Raising a 2-RDM bound without knowing the answer: 6 electrons in 8 orbitals of Ti(CH₃)(CO)₂⁺ with its C2–H5 bond stretched to 1.45 Å

Ti(CH₃)(CO)₂⁺, trigonal planar at the metal, with its C2–H5 bond stretched from 1.10 to 1.45 Å. Bond lengths in Å: Ti–C2 2.08. We keep 6 electrons in 8 localized ROHF/def2-SVP orbitals of the triplet, and freeze the other 52. Filled in the mean field: 1 = σ(C2–H5), 2 = σ(Ti–C2). Half filled: 3 = dxz(Ti), 4 = dxy(Ti). Empty: 5 = sd(Ti), 6 = dyz(Ti), 7 = σ*(Ti–C2), 8 = σ*(C2–H5).

H = Σ h_pq E_pq + ½ Σ (pq|rs)(E_pq E_rs − δ_qr E_ps), where E_pq = a_p†a_q + b_p†b_q, and a and b annihilate up and down electrons. Our bounds are for this finite model, defined by these rounded integrals, with h_pq = h_qp, (pq|rs) = (qp|rs) = (rs|pq) and all others zero. Repulsion integrals under 8 were replaced by their mean field. All energies are in millihartree.
h11 = −2296, h22 = −2549, h33 = −2096, h44 = −2132, h55 = −1960, h66 = −2168, h77 = −1759, h88 = −1860, h12 = −129, h13 = −1, h14 = −14, h15 = −8, h16 = −21, h17 = 53, h18 = −220, h24 = −2, h25 = 92, h27 = 92, h28 = −46, h38 = 3, h47 = −1, h48 = −6, h57 = 304, h58 = 13, h67 = 1, h68 = −20, h78 = 31
(11|11) = 546, (11|22) = 368, (11|33) = 196, (11|44) = 201, (11|55) = 197, (11|66) = 221, (11|77) = 241, (11|88) = 539, (22|22) = 564, (22|33) = 311, (22|44) = 331, (22|55) = 305, (22|66) = 361, (22|77) = 358, (22|88) = 395, (33|33) = 543, (33|44) = 514, (33|55) = 456, (33|66) = 548, (33|77) = 378, (33|88) = 194, (44|44) = 564, (44|55) = 470, (44|66) = 557, (44|77) = 399, (44|88) = 200, (55|55) = 441, (55|66) = 478, (55|77) = 356, (55|88) = 195, (66|66) = 651, (66|77) = 418, (66|88) = 220, (77|77) = 351, (77|88) = 252, (88|88) = 577
(12|12) = 22, (16|16) = 8, (18|18) = 151, (25|25) = 9, (27|27) = 75, (28|28) = 22, (34|34) = 23, (35|35) = 18, (36|36) = 21, (37|37) = 9, (45|45) = 13, (46|46) = 21, (47|47) = 11, (56|56) = 16, (57|57) = 57, (67|67) = 12, (78|78) = 8
(11|12) = 29, (11|14) = −10, (11|16) = −36, (11|18) = −11, (11|27) = −72, (11|28) = 23, (11|48) = 8, (11|57) = −15, (22|12) = 16, (22|17) = −9, (22|18) = 100, (22|25) = −17, (22|27) = −87, (22|57) = −51, (22|68) = −11, (33|14) = 11, (33|16) = 28, (33|17) = −17, (33|18) = 23, (33|25) = −34, (33|27) = 67, (33|48) = −12, (33|57) = −109, (44|14) = 13, (44|15) = 8, (44|16) = 28, (44|17) = −19, (44|18) = 26, (44|25) = −41, (44|27) = 72, (44|48) = −13, (44|57) = −123, (55|14) = 10, (55|16) = 23, (55|17) = −15, (55|18) = 23, (55|25) = −31, (55|27) = 57, (55|48) = −10, (55|57) = −98, (66|14) = 12, (66|15) = 8, (66|16) = 34, (66|17) = −20, (66|18) = 30, (66|25) = −46, (66|27) = 74, (66|48) = −12, (66|57) = −133, (66|68) = −8, (77|16) = 13, (77|17) = −12, (77|18) = 50, (77|25) = −28, (77|27) = 9, (77|57) = −77, (77|68) = −9, (88|12) = 22, (88|14) = −10, (88|16) = −37, (88|27) = −89, (88|28) = 18, (88|48) = 9, (88|57) = −15
(12|28) = 20, (12|78) = −10, (16|27) = 14, (16|57) = −9, (17|28) = −8, (18|27) = −38, (18|68) = −20, (25|27) = −10, (25|57) = 20, (27|57) = −26, (28|78) = −12, (35|46) = 8, (56|67) = −8

We want a good lower bound on the energy E of the lowest triplet, and will compare with a trial state only at the end. The variational 2-RDM (two-electron reduced density matrix) lower bound, or bootstrap, is a semidefinite program. Its unknowns are the one- and two-body moments (expectation values), and it minimizes ⟨H⟩ under conditions that the true state meets. The moments that it finds, the minimizer, need not be those of any state. They can be taken real, and averaged over spin rotations. For an open shell, averaging over rotations makes the program smaller but the bound weaker. We start with the sum rules ⟨N⟩ = 6, ⟨E_pq N⟩ = 6⟨E_pq⟩ and ⟨S²⟩ = 2, and with ⟨O†O⟩ ≥ 0 for every O that removes two electrons (the P condition), adds two (Q) or moves one (G). At each step we try further conditions, going on to larger ones, up to a limit, if none gains much. We shortlist them by their results, and from that list keep the cheapest that gains at least two thirds as much as the best.

For orbital 1, say, α1 = a1†a1, β1 = b1†b1, α1′ = 1 − α1, n1 = E11, m1 = 2 − n1, q1 = n1 − 1, S1 is its spin, and s1 and d1 project on single and double occupation. Numbers are computed in floating point unless they are called proved. Proved bounds are rounded outwards. Unproved energies and gains can be off by 1 in their last digit, as we round them so that they add up. Working uses the printed numbers, an expectation value given without working uses the unrounded moments, and a 0 may be a small number rounded.

Step 1. P, Q and G give −8847.875. We show a few of the moments, rounded, in units of 10⁻⁴.
moment | meaning | minimizer
m1 | holes in σ(C2–H5) | 518
n8 | electrons in σ*(C2–H5) | 483
m2 | holes in σ(Ti–C2) | 256
m1n8 | holes in σ(C2–H5) times electrons in σ*(C2–H5) | 936
m2n7 | holes in σ(Ti–C2) times electrons in σ*(Ti–C2) | 372
n5n8 | electrons in sd(Ti) times electrons in σ*(C2–H5) | 287
S3·S4 | spin correlation of dxz(Ti) and dxy(Ti) | 2429
S1·S3 | spin correlation of σ(C2–H5) and dxz(Ti) | 75
S3·S8 | spin correlation of dxz(Ti) and σ*(C2–H5) | 60
E81² | a pair from σ(C2–H5) to σ*(C2–H5) | −2899
E72² | a pair from σ(Ti–C2) to σ*(Ti–C2) | −1607
E53E64 | electrons from dxz(Ti) to sd(Ti) and from dxy(Ti) to dyz(Ti) | −1160

Erdahl's T1 condition is ⟨O†O + OO†⟩ ≥ 0 for any sum O of products of three annihilators. The three-body terms cancel. T2 is like T1, but for products of a creator followed by two annihilators. The negative eigenvalues of the whole T1 matrix, over spin orbitals, add up to −1654 in those units, with most weight on products of the orbitals 128 (18%), 138 (11%), 148 (8%) and 125 (6%). Those of T2 add up to −9838, led by 7†18 (3%), 8†15 (3%), 8†18 (3%) and 1†13 (2%).

To find the numbered tests, we scan thousands of simple inequalities at the minimizer, and pick a few that it breaks, favouring short ones with a large estimated gain.

(1) X = α1′ + α2′ − α8 takes integer values, so X(X − 1) ≥ 0.
⟨½X(X − 1)⟩ = ⟨α8 + α1′α2′ − α1′α8 − α2′α8⟩ = 241 + 28 − 238 − 52 = −21, which is impossible.

(2) While dxz(Ti) holds one electron, the other orbitals have spin ½ or 3/2, to make 1 in all. Then S3·S = ½(S² + S3² − (S − S3)²) is 1 or −½. So S3·S ≤ s3.
⟨S3·S⟩ = ⟨¾ s3 + S1·S3 + S2·S3 + S3·S4 + S3·S5 + S3·S6 + S3·S7 + S3·S8⟩ = ¾(9834) + 75 + (−5) + 2429 + 21 + 1 + 15 + 60 = 9971.5
⟨s3 − S3·S⟩ = 9834 − 9971.5 = −137.5, which is impossible.

T2′ extends T2 by letting each of its two squares add its own single annihilators, on any of the same orbitals, to O. Braces limit O to some orbitals. Three sets in braces give the orbitals for each of O's three factors. We can ask that a few orbitals have a positive reduced density matrix, with only the electron numbers and spins that the other orbitals can complete. Its higher moments are new unknowns, shared with any other condition on those orbitals. A triangle inequality says that the probabilities of an occupation pattern on three spin orbitals and of its opposite have a nonnegative sum.
A condition's cost is its number of Lagrange multipliers: one for an equation or inequality, and r(r + 1)/2 for each spin block with r rows, which makes 6304 for P, Q and G. Its least eigenvalue is that of its matrix at the current minimizer, in the moments' units, with a row for each distinct product of operators. Its gain is the rise in the bound when we add it and solve again. A density matrix has a row for each allowed state. Higher moments are chosen to make the least eigenvalue as large as possible, even where kept conditions share them.
To search for good orbitals for a type of condition, we estimate the gains of many choices, solve with up to three of the most promising, and list the best. Other candidates may just take the orbitals of a numbered test. In all we solve with 11 conditions, and list 8.
condition | cost | least eigenvalue | gain
(2) alone | 1 | – | 0.051
T1 on {1,2,8} | 37 | −39 | 0.618
(1) for every choice of orbitals | 56 | – | 0.275
T2′ on {2,8} | 81 | −26 | 0.080
density matrix of {1,2,8} | 104 | −2.9 | 0.975
T2 on {1,7,8}†{1,2}{7,8} | 378 | −34 | 0.664
T1 on {2,8}{1,2,5,7}{1,5,7,8} | 573 | −42 | 1.403
all triangle inequalities | 1120 | −36 | 0.473
We keep the density matrix of {1,2,8}, and the bound rises to −8846.900.

Step 2. From here on we mostly pick moments that have changed a lot, or that a test below depends on.
moment | meaning | last minimizer | minimizer
n7 | electrons in σ*(Ti–C2) | 219 | 198
s3 | dxz(Ti) singly occupied | 9834 | 9846
m2n8 | holes in σ(Ti–C2) times electrons in σ*(C2–H5) | 238 | 126
q3n8 | excess electrons in dxz(Ti) times electrons in σ*(C2–H5) | −171 | −107
E72 | an electron from σ(Ti–C2) to σ*(Ti–C2) | 303 | 322

The negative eigenvalues of T1 add up to −1373, led by 138 (11%), 148 (10%), 128 (10%) and 158 (6%). Those of T2 add up to −8428, led by 8†18 (3%), 8†38 (2%), 3†18 (2%) and 7†27 (2%).

(3) W = S2·S7 − 2 S5·S7 vanishes unless σ*(Ti–C2) has an unpaired electron. If only orbital 2 has one too, W ≥ −¾, and if only 5 has, W ≥ −½. If both have, W is −¼ in the quartet and ¼ ± ½√7 in the doublets. So, rounding down, W ≥ −(9/8) s7.
⟨(9/8) s7 + S2·S7 − 2 S5·S7⟩ = (9/8)(60) + (−41) − 2(33) = −39.5, which is impossible.

(4) This tests the spins and occupations of σ(C2–H5), dxz(Ti) and σ*(C2–H5) with the T2 operators u = a3†a1a8, v = b3†a1b8 and w = b3†b1a8, writing (u,v) for ⟨u†v + vu†⟩.
(u,u) = ⟨α1α3′α8 + α1′α3α8′⟩ = ⟨α8 + α1′α3 − α1′α8 − α3α8⟩ = 248 + 79 − 238 − 121 = −32, which is already impossible
(v,v) = ⟨α1β3′β8 + α1′β3β8′⟩ = ⟨β8 + α1′β3 − α1′β8 − β3β8⟩ = 248 + 110 − 230 − 121 = 7
(w,w) = ⟨β1β3′α8 + β1′β3α8′⟩ = ⟨α8 + β1′β3 − β1′α8 − β3α8⟩ = 248 + 79 − 230 − 74 = 23
(u,v) = ⟨a3†b8†b3a8⟩ = −48
(u,w) = ⟨a1†b3†b1a3⟩ = −32
(v,w) = ⟨−a1†b8†b1a8⟩ = −8
For O = 2u + v + w, (O,O) = 4(−32) + 7 + 23 + 4(−48) + 4(−32) + 2(−8) = −434, which is impossible.

(5) X = q3 + n5, the electrons in dxz(Ti) and sd(Ti) less 1, takes integer values, so X² ≥ X.
⟨X⟩ = ⟨q3 + n5⟩ = −93 + 224 = 131
⟨X²⟩ = ⟨1 + n5 − s3 + 2 d5 + 2 q3n5⟩ = 10000 + 224 − 9846 + 2(12) + 2(−147) = 108
⟨½X(X − 1)⟩ = ½(108) − ½(131) = −11.5, which is impossible.

The Brillouin conditions are ⟨[H, E_pq]⟩ = 0, which holds in any eigenstate.
We solve with 15 conditions, and list 11.
condition | cost | least eigenvalue | gain
(3) alone | 1 | – | 0.051
T2 on {3}†{1}{8} | 4 | −74 | 0.037
(5) for every choice of orbitals | 28 | – | 0.009
Brillouin conditions | 28 | – | 0.023
T2′ on {5,7} | 81 | −31 | 0.051
density matrix of {1,3,8} | 104 | −8.2 | 0.055
density matrix of {2,5,7} | 104 | −3.7 | 0.290
T1 on {2,8}{1,2,5,7}{1,5,7,8} | 573 | −29 | 0.529
T1 on {1,2,6,7,8} | 875 | −26 | 1.063
T1 on {1,8}{2,7}{1,2,4,5,6,7,8} | 956 | −25 | 0.849
T2 on {3,5,6,7,8}†{1,2}{7,8} | 1030 | −76 | 0.265
We keep T1 on {1,2,6,7,8}, and the bound rises to −8845.837.

Step 3.
moment | meaning | last minimizer | minimizer
m1 | holes in σ(C2–H5) | 500 | 493
S1·S3 | spin correlation of σ(C2–H5) and dxz(Ti) | 47 | 83
S1·S4 | spin correlation of σ(C2–H5) and dxy(Ti) | −17 | −83
S4·S8 | spin correlation of dxy(Ti) and σ*(C2–H5) | −48 | −9
E41 | an electron from σ(C2–H5) to dxy(Ti) | 27 | 63

The negative eigenvalues of T1 add up to −1392, led by 138 (14%), 148 (14%), 158 (7%) and 128 (6%). Those of T2 add up to −7271, led by 3†18 (3%), 1†14 (3%), 1†13 (3%) and 8†38 (3%).

(6) The spin of dxz(Ti) can couple to σ(C2–H5) only while that holds one electron, and S1·S3 is −¾ in a singlet and ¼ in a triplet. So S1·S3 ≤ ¼ s1.
⟨¼ s1 − S1·S3⟩ = ¼(52) − 83 = −70, which is impossible.

Three-positivity is ⟨O†O⟩ ≥ 0 for every O with terms of degree one and three, with the three-body moments as new unknowns.
We solve with 19 conditions, and list 12.
condition | cost | least eigenvalue | gain
(6) alone | 1 | – | 0.011
density matrix of {1,3} | 15 | −35 | 0.012
T2′ on {2,5,7} | 606 | −37 | 0.198
T1 on {1,2,5,7,8} | 875 | −33 | 0.404
T1 on {1,8}{2,7}{1,2,4,5,6,7,8} | 956 | −14 | 0.138
three-positivity on {2,5,7} | 1094 | −23 | 0.249
all triangle inequalities | 1120 | −47 | 0.056
T1 on {1,5}{7,8}{1,2,3,4,5,6,8} | 1291 | −96 | 0.266
T2 on {1,2,5,7}†{2,7}{2,5,7,8} | 1386 | −27 | 0.256
T1 on {1,2,5,6,7,8} | 2695 | −37 | 0.607
T2′ on {1,2,5,7} | 2928 | −41 | 0.317
T2 on {1,2,3,5,6,7,8}†{2,5}{5,7,8} | 3633 | −33 | 0.315
We keep T1 on {1,2,5,6,7,8}, and the bound rises to −8845.230.

Step 4.
moment | meaning | last minimizer | minimizer
q4 | excess electrons in dxy(Ti) | −257 | −166
q3n8 | excess electrons in dxz(Ti) times electrons in σ*(C2–H5) | −61 | −33
S1·S3 | spin correlation of σ(C2–H5) and dxz(Ti) | 83 | 99
S4·S8 | spin correlation of dxy(Ti) and σ*(C2–H5) | −9 | −45
E75 | an electron from sd(Ti) to σ*(Ti–C2) | −50 | −34

The negative eigenvalues of T1 add up to −999, led by 148 (25%), 138 (23%), 247 (8%) and 128 (7%). Those of T2 add up to −4709, led by 1†13 (6%), 1†14 (6%), 3†18 (5%) and 8†38 (5%).

(7) This tests the spins and occupations of σ(C2–H5), dxz(Ti) and σ*(C2–H5) with the T2 operators u = a3†a1a8, v = b3†b1a8 and w = b3†a1b8.
(u,u) = ⟨α1α3′α8 + α1′α3α8′⟩ = ⟨α8 + α1′α3 − α1′α8 − α3α8⟩ = 244 + 78 − 231 − 141 = −50, which is already impossible
(v,v) = ⟨β1β3′α8 + β1′β3α8′⟩ = ⟨α8 + β1′β3 − β1′α8 − β3α8⟩ = 244 + 78 − 219 − 86 = 17
(w,w) = ⟨α1β3′β8 + α1′β3β8′⟩ = ⟨β8 + α1′β3 − α1′β8 − β3β8⟩ = 244 + 144 − 219 − 141 = 28
(u,v) = ⟨a1†b3†b1a3⟩ = −66
(u,w) = ⟨a3†b8†b3a8⟩ = −55
(v,w) = ⟨−a1†b8†b1a8⟩ = −11
For O = 3u + 2v + w, (O,O) = 9(−50) + 4(17) + 28 + 12(−66) + 6(−55) + 4(−11) = −1520, which is impossible.

(8) W = S1·S4 − 3 S1·S3 vanishes unless σ(C2–H5) has an unpaired electron. If only orbital 4 has one too, W ≥ −¾, and if only 3 has, W ≥ −¾. If both have, W is −½ in the quartet and ½ ± ½√13 in the doublets. So, rounding down, W ≥ −(11/8) s1.
⟨(11/8) s1 + S1·S4 − 3 S1·S3⟩ = (11/8)(50) + (−109) − 3(99) ≈ −337, which is impossible.

We solve with 17 conditions, and list 12.
condition | cost | least eigenvalue | gain
(7) alone | 1 | – | 0.038
Brillouin conditions | 28 | – | 0.069
T2 on {1,3}†{1}{3,8} | 46 | −113 | 0.062
(7) for every choice of orbitals | 336 | – | 0.075
(8) for every choice of orbitals | 336 | – | 0.058
T1 on {1,2,5,7,8} | 875 | 0.11 | 0.000
density matrix of {1,3,6,8} | 879 | −3.0 | 0.112
all triangle inequalities | 1120 | −50 | 0.057
T2′ on {1,3,8}†{1,3,4}{3,4,8} | 1446 | −124 | 0.092
T1 on {1,7}{2,7,8}{2,3,4,5,6,7,8} | 2070 | −117 | 0.244
T1 on {1,2,3,6,7,8} | 2695 | −110 | 0.112
T1 on {1,2,3,4,5,7,8} | 6958 | −121 | 0.360
The last addition has cut the gain of T1 on {1,2,5,7,8} from 0.404 to 0.000. We keep T1 on {1,7}{2,7,8}{2,3,4,5,6,7,8}, and the bound rises to −8844.986.

Step 5.
moment | meaning | last minimizer | minimizer
S1·S3 | spin correlation of σ(C2–H5) and dxz(Ti) | 99 | 12
S1·S4 | spin correlation of σ(C2–H5) and dxy(Ti) | −109 | −2
S4·S8 | spin correlation of dxy(Ti) and σ*(C2–H5) | −45 | −10
E52E72 | electrons from σ(Ti–C2) to sd(Ti) and from σ(Ti–C2) to σ*(Ti–C2) | 287 | 299
E72E75 | electrons from σ(Ti–C2) to σ*(Ti–C2) and from sd(Ti) to σ*(Ti–C2) | 18 | 21

The negative eigenvalues of T1 add up to −293, led by 148 (14%), 128 (12%), 247 (10%) and 127 (7%). Those of T2 add up to −2378, led by 7†27 (3%), 8†18 (2%), 1†14 (2%) and 4†18 (2%).

(9) This tests the amplitude for moving an electron from σ(C2–H5) to dxy(Ti) with the T1 operators u = a1b1a8, v = a1b4a8, w = a1a8b8 and x = a2b2a8.
(u,u) = ⟨α1β1α8 + α1′β1′α8′⟩ = ⟨α8 + α1′β1′ − α1′α8 − β1′α8⟩ = 12
(v,v) = ⟨α1β4α8 + α1′β4′α8′⟩ = ⟨α1′ − α1′β4 − α1′α8 + β4α8⟩ = 11
(w,w) = ⟨α1α8β8 + α1′α8′β8′⟩ = ⟨α1′ − α1′α8 − α1′β8 + α8β8⟩ = 12
(x,x) = ⟨α2β2α8 + α2′β2′α8′⟩ = ⟨α8 + α2′β2′ − α2′α8 − β2′α8⟩ = 257
(u,v) = ⟨−b4†b1α1′ + b4†b1α8⟩ = 19
(u,w) = ⟨b8†b1α1′ − b8†b1α8⟩ = −3
(u,x) = ⟨a2†b2†b1a1⟩ = 23
(v,w) = ⟨b8†b4α1′ − b8†b4α8⟩ = 8
(v,x) = ⟨a1†b4†b2a2⟩ = −4
(w,x) = ⟨−a1†b8†b2a2⟩ = −1
For O = 8u − 8v + 4w − x, (O,O) = 64(12) + 64(11) + 16(12) + 257 − 128(19) + 64(−3) − 16(23) − 64(8) + 16(−4) − 8(−1) = −1639, which is impossible.

We solve with 9 conditions, and list 8.
condition | cost | least eigenvalue | gain
(9) alone | 1 | – | 0.034
Brillouin conditions | 28 | – | 0.036
T1 on {8}{1,2}{1,2,4,8} | 61 | −16 | 0.046
all triangle inequalities | 1120 | 1.9 | 0.000
three-positivity on {2,4,5,7} | 5732 | −21 | 0.143
T1 on {1,2,3,4,5,7,8} | 6958 | −28 | 0.168
T2 on {1,2,3,4,5,6,7,8}†{1,2,7}{2,4,7,8} | 15508 | −27 | 0.366
all of T1 | 15792 | −33 | 0.324
We keep T2 on {1,2,3,4,5,6,7,8}†{1,2,7}{2,4,7,8}, and the bound rises to −8844.620.

Step 6.
moment | meaning | last minimizer | minimizer
q3 | excess electrons in dxz(Ti) | −75 | −65
n6n7 | electrons in dyz(Ti) times electrons in σ*(Ti–C2) | 69 | 39
q4n7 | excess electrons in dxy(Ti) times electrons in σ*(Ti–C2) | −101 | −45
S4·S8 | spin correlation of dxy(Ti) and σ*(C2–H5) | −10 | 3
E52E57 | electrons from σ(Ti–C2) to sd(Ti) and from σ*(Ti–C2) to sd(Ti) | −4 | −10

The negative eigenvalues of T1 add up to −106, led by 148 (22%), 128 (19%), 118 (9%) and 127 (7%). Those of T2 add up to −1199, led by 8†18 (3%), 7†27 (3%), 1†18 (2%) and 7†18 (2%).

(10) X = α3 + β3 + α6 + β6 + α7 − 1 takes integer values, so X(X − 1) ≥ 0.
⟨½X(X − 1)⟩ = ⟨1 − α3 − β3 − α6 − β6 − α7 + α3β3 + α3α6 + β3α6 + α3β6 + β3β6 + α3α7 + β3α7 + α6β6 + α6α7 + β6α7⟩ = 10000 − 4968 − 4968 − 40 − 40 − 77 + 8 + 2 + 2 + 2 + 2 + 23 + 15 + 3 + 11 + 9 = −16, which is impossible.

We solve with 6 conditions, and list 5.
condition | cost | least eigenvalue | gain
density matrix of {3,6,7} | 104 | −0.25 | 0.026
T1 on {1,2,4,5,6,8} | 2695 | −16 | 0.063
T2 on {5,6,7}†{1,2,5,6,7}{1,2,5,7,8} | 6288 | −9.0 | 0.020
all of T1 | 15792 | −20 | 0.186
three-positivity on {1,2,5,7,8} | 21330 | −13 | 0.425
We keep three-positivity on {1,2,5,7,8}, and the bound rises to −8844.195.

We stop here, at our limit of six steps.

How much is still missing? The bound has risen by 3.680, while the sum of T2's negative eigenvalues, in units of 10⁻⁴, has gone from −9838 to −819. But that sum can't see what T2 itself misses, so a small one doesn't mean a small gap. To know, we need an upper bound.
A configuration lists the number of electrons in each orbital. The upper bound comes from a trial state, here the lowest triplet eigenvector, at −8843.292. Its main configurations, with their weights rounded down, are 22110000 96.5%, 02110002 2.0%, 20110020 0.41%, 22001100 0.36%, 11110011 0.26%, 21110010 0.05%. So the gap was 4.583 and is now 0.903, with 80% of it closed.

These six additions cost 42582. Leaving out each addition in turn would lose 0.000, 0.000, 0.034, 0.058, 0.161 and 0.425. So T1 on {1,2,6,7,8}, for one, could now be dropped. For comparison, P, Q and G would leave 1.371 with all of T1 at a cost of 15792, or 0.094 with all of T2′ at a cost of 164856.

For the member of the multiplet with Sz = S, which S₊ annihilates, instead of the average over rotations, P, Q and G alone would cost 18200 and leave an energy gap of 3.147.

For the conditions that we kept, the Lagrange multipliers write H as a constant plus terms with nonnegative expectation values (a sum-of-squares certificate, too long to print). Rounding them and the trial state, checking in exact arithmetic and rounding the result outwards proves −8844.195 ≤ E ≤ −8843.291.
Evaluating the certificate in the trial state shows where the remaining gap is, rounded so as to add up: 0.055 in P, 0.023 in Q, 0.407 in G, 0.001 in the density matrix of {1,2,8}, 0.095 in T1 on {1,2,5,6,7,8}, 0.047 in T1 on {1,7}{2,7,8}{2,3,4,5,6,7,8}, 0.159 in T2 on {1,2,3,4,5,6,7,8}†{1,2,7}{2,4,7,8} and 0.116 in three-positivity on {1,2,5,7,8}. The other condition has under 0.001.